Positive operators on two qubits: is AB + BA ≥ 0?

X, Y, Z are Pauli matrices, and a string is a product of them. Show that A and B are nonnegative, and decide whether AB + BA ≥ 0, as it would be for numbers.
  (a) A = 8 + 2Z₁X₂ − 3Z₁Z₂ − 3Y₁Y₂; B = 8 − 2Z₁ − 4X₂ − 3Z₂
  (b) A = 3 − Z₁X₂ − Z₁Z₂ − Y₁Y₂; B = 5 − Z₁ − 3X₂ + 2Z₂
  (c) A = 6 + 4Z₁X₂ − 3Z₁Z₂ − Y₁Y₂; B = 7 − 4Z₁ + 2X₂ + Z₂
  (d) A = 7 + 4Z₁X₂ − 2Z₁Z₂ − 2Y₁Y₂; B = 6 + 2Z₁ − X₂ + 3Z₂

Bounds are rounded outwards (lower ones down, upper ones up).

(a) A sum Σ aP of mutually anticommuting strings squares to Σ a², so it is at least −√(Σ a²). Splitting the terms into such groups,
  2Z₁X₂ − 3Z₁Z₂ ≥ −√(4 + 9) = −√13
  −3Y₁Y₂ ≥ −3
and A ≥ 5 − √13 ≥ 1.39. Likewise
  −4X₂ − 3Z₂ ≥ −√(16 + 9) = −5
  −2Z₁ ≥ −2
and B ≥ 1. If A and B commuted, that would settle it. But AB − BA = 36iZ₁Y₂ + 12iX₁Y₂ − 24iY₁Z₂ + 18iY₁X₂.

Anticommuting pairs drop out of the symmetric product: AB + BA = 128 − 72X₂ − 30Z₁ + 32Z₁X₂ − 36Z₂ − 48Z₁Z₂ − 48Y₁Y₂. The question is whether M = AB + BA = 128 + 2H is nonnegative, where H = −36X₂ − 15Z₁ + 16Z₁X₂ − 18Z₂ − 24Z₁Z₂ − 24Y₁Y₂.

Take the state (unnormalized, with Z = 1 on ↑):
  5|↑↑⟩ + |↑↓⟩ − |↓↑⟩ − 2|↓↓⟩ on sites 1 and 2, with ⟨Z₁⟩ = ⟨Z₂⟩ = 21/31, ⟨X₂⟩ = 14/31, ⟨Y₁Y₂⟩ = 18/31, ⟨Z₁X₂⟩ = 6/31, ⟨Z₁Z₂⟩ = 27/31
This gives ⟨H⟩ = −36·(14/31) − 15·(21/31) + 16·(6/31) − 18·(21/31) − 24·(27/31) − 24·(18/31) = −2181/31 ≤ −70.3548. Then ⟨M⟩ = 128 + 2·(−2181/31) = −394/31 ≤ −12.7096, so the inequality is false. M's least eigenvalue (uncertified) is about −13.157.

(b) Grouping the terms,
  −Z₁X₂ − Z₁Z₂ ≥ −√(1 + 1) = −√2
  −Y₁Y₂ ≥ −1
and A ≥ 2 − √2 ≥ 0.58. Likewise
  −3X₂ + 2Z₂ ≥ −√(9 + 4) = −√13
  −Z₁ ≥ −1
and B ≥ 4 − √13 ≥ 0.39. But AB − BA = 10iZ₁Y₂ + 2iX₁Y₂ − 6iY₁Z₂ − 4iY₁X₂.

Now AB + BA = 30 − 16X₂ − 4Z₁ − 10Z₁X₂ + 14Z₂ − 10Z₁Z₂ − 10Y₁Y₂. The question is whether M = AB + BA = 30 + 2H is nonnegative, where H = −8X₂ − 2Z₁ − 5Z₁X₂ + 7Z₂ − 5Z₁Z₂ − 5Y₁Y₂.

Take the state:
  7|↑↑⟩ + 7|↑↓⟩ + |↓↑⟩ − 5|↓↓⟩ on sites 1 and 2, with ⟨Z₁⟩ = 18/31, ⟨X₂⟩ = 22/31, ⟨Z₂⟩ = −6/31, ⟨Y₁Y₂⟩ = 21/31, ⟨Z₁X₂⟩ = 27/31, ⟨Z₁Z₂⟩ = 6/31
This gives ⟨H⟩ = −8·(22/31) − 2·(18/31) − 5·(27/31) + 7·(−6/31) − 5·(6/31) − 5·(21/31) = −524/31 ≤ −16.9032. Then ⟨M⟩ = 30 + 2·(−524/31) = −118/31 ≤ −3.8064, so the inequality is false. M's least eigenvalue is about −3.894.

(c) Grouping the terms,
  4Z₁X₂ − 3Z₁Z₂ ≥ −√(16 + 9) = −5
  −Y₁Y₂ ≥ −1
and A ≥ 0. Likewise
  2X₂ + Z₂ ≥ −√(4 + 1) = −√5
  −4Z₁ ≥ −4
and B ≥ 3 − √5 ≥ 0.76. But AB − BA = −20iZ₁Y₂ + 8iX₁Y₂ + 4iY₁Z₂ − 2iY₁X₂.

Now AB + BA = 84 − 8X₂ − 38Z₁ + 56Z₁X₂ + 36Z₂ − 42Z₁Z₂ − 14Y₁Y₂. The question is whether M = AB + BA = 84 + 2H is nonnegative, where H = −4X₂ − 19Z₁ + 28Z₁X₂ + 18Z₂ − 21Z₁Z₂ − 7Y₁Y₂.

Take the state:
  5|↑↑⟩ − 4|↑↓⟩ − |↓↑⟩ − 3|↓↓⟩ on sites 1 and 2, with ⟨Z₁⟩ = 31/51, ⟨X₂⟩ = −2/3, ⟨Z₂⟩ = 1/51, ⟨Y₁Y₂⟩ = 38/51, ⟨Z₁X₂⟩ = −46/51, ⟨Z₁Z₂⟩ = 1/3
This gives ⟨H⟩ = −4·(−2/3) − 19·(31/51) + 28·(−46/51) + 18·(1/51) − 21·(1/3) − 7·(38/51) = −46. Then ⟨M⟩ = 84 + 2·(−46) = −8, so the inequality is false. M's least eigenvalue is about −8.283.

(d) Grouping the terms,
  4Z₁X₂ − 2Z₁Z₂ ≥ −√(16 + 4) = −2√5
  −2Y₁Y₂ ≥ −2
and A ≥ 5 − 2√5 ≥ 0.52. Likewise
  −X₂ + 3Z₂ ≥ −√(1 + 9) = −√10
  2Z₁ ≥ −2
and B ≥ 4 − √10 ≥ 0.83. But AB − BA = −20iZ₁Y₂ − 8iX₁Y₂ − 4iY₁Z₂ − 12iY₁X₂.

Now AB + BA = 84 + 2X₂ + 8Z₁ + 48Z₁X₂ + 34Z₂ − 24Z₁Z₂ − 24Y₁Y₂. The question is whether M = AB + BA = 84 + 2H is nonnegative, where H = X₂ + 4Z₁ + 24Z₁X₂ + 17Z₂ − 12Z₁Z₂ − 12Y₁Y₂.

Take the state:
  |↑↑⟩ − |↑↓⟩ − |↓↑⟩ − 3|↓↓⟩ on sites 1 and 2, with ⟨Z₁⟩ = ⟨Z₂⟩ = ⟨Z₁X₂⟩ = −2/3, ⟨X₂⟩ = 1/3, ⟨Y₁Y₂⟩ = ⟨Z₁Z₂⟩ = 2/3
This gives ⟨H⟩ = 1/3 + 4·(−2/3) + 24·(−2/3) + 17·(−2/3) − 12·(2/3) − 12·(2/3) = −137/3 ≤ −45.6666. Then ⟨M⟩ = 84 + 2·(−137/3) = −22/3 ≤ −7.3333, so the inequality is false. M's least eigenvalue is about −7.749.